Building the Kantorovich potential of three electrons on 7 sites of a body-centred cubic lattice

A finite lattice model has three electrons, at most one per site. With coordinates in units of 1/√3, the sites are A (0,4,0), B (1,1,1), C (1,3,1), D (2,0,2), E (2,2,2), F (1,1,3), G (3,1,3). The Coulomb pair energy 60/r is rounded to w = 60, 52, 37, 31, 30, 24, 21, 20 at squared distances r² = 1, 4/3, 8/3, 11/3, 4, 19/3, 8, 9. The mean occupations are ρ = A 0.6, B 0.2, C 0.4, D 0.4, E 0.4, F 0.6, G 0.4. A plan is a mixture of configurations (lists of occupied sites) with these means, and V is the least mean repulsion of any plan. No quantum state with these occupations has less.

The pair energies are
   B  C  D  E  F  G
A 31 60 21 30 24 20
B    52 60 60 52 37
C       31 60 37 30
D          52 60 60
E             60 60
F                52

Given any potential u on the sites, call a configuration's repulsion minus its sum of u its net energy. If c is the lowest of the 35 net energies, averaging gives V ≥ c + Σ u_i ρ_i. Start from the Fermi–Amaldi potential, 2/3 of Σ_{j≠i} w_ij ρ_j, rounded: u = A 49, B 89, C 78, D 79, E 90, F 72, G 74. The lowest is ABG, with c = 88 − 49 − 89 − 74 = −124, so V ≥ −124 + 218.8 = 94.8.

If every lowest configuration has at most k electrons in a set S, but ρ(S) > k, raising u on S by δ gains δ(ρ(S) − k), until a fuller configuration ties. Each step scans many sets for an S with a large gain. It lists the configurations that are lowest, then one that ties with them soonest and its present net energy.
1. S = F has ρ = 0.6 but gets none from ABG. CFG has 1 there, at 119 − 78 − 72 − 74 = −105, so δ = 19. Now u = (49, 89, 78, 79, 90, 91, 74), c = −124, V ≥ 106.2.
2. S = E has ρ = 0.4 but gets none from ABG, CFG. AEF has 1 there, at 114 − 49 − 90 − 91 = −116, so δ = 8. Now u = (49, 89, 78, 79, 98, 91, 74), c = −124, V ≥ 109.4.
3. S = D has ρ = 0.4 but gets none from ABG, AEF, CFG. ADE has 1 there, at 103 − 49 − 79 − 98 = −123, so δ = 1. Now u = (49, 89, 78, 80, 98, 91, 74), c = −124, V ≥ 109.8.
4. S = BDF has ρ = 1.2 but gets 1 from ABG, ADE, AEF, CFG. ABF has 2 there, at 107 − 49 − 89 − 91 = −122, so δ = 2. Now u = (49, 91, 78, 82, 98, 93, 74), c = −126, V ≥ 110.2.

The lowest configurations can now be mixed into ρ, and such a plan attains the bound:
probability | configuration | repulsion | sum of u
0.4 | ADE | 21 + 30 + 52 = 103 | 229
0.4 | CFG | 37 + 30 + 52 = 119 | 245
0.2 | ABF | 31 + 24 + 52 = 107 | 233
Hence V = 0.4·103 + 0.4·119 + 0.2·107 = 110.2, which is 53.6 below the mean field, Σ_{i<j} w_ij ρ_i ρ_j = 163.8. Relative to that 53.6, the gap was 29% initially, 7.5% after step 1, 1.5% after step 2 and 0.75% after step 3.

Other starting points would have given:
trial potential | u, rounded | lowest | V ≥ | gap
zero | 0, 0, 0, 0, 0, 0, 0 | ABG | 88 | 41%
the Hartree potential Σ_{j≠i} w_ij ρ_j | 73, 133, 117, 118, 135, 108, 111 | BCG | 85.6 | 46%
the potential of ρ less the one unit of charge nearest the site (its own first) | 49, 85, 81, 82, 99, 84, 75 | ADE | 104.6 | 10%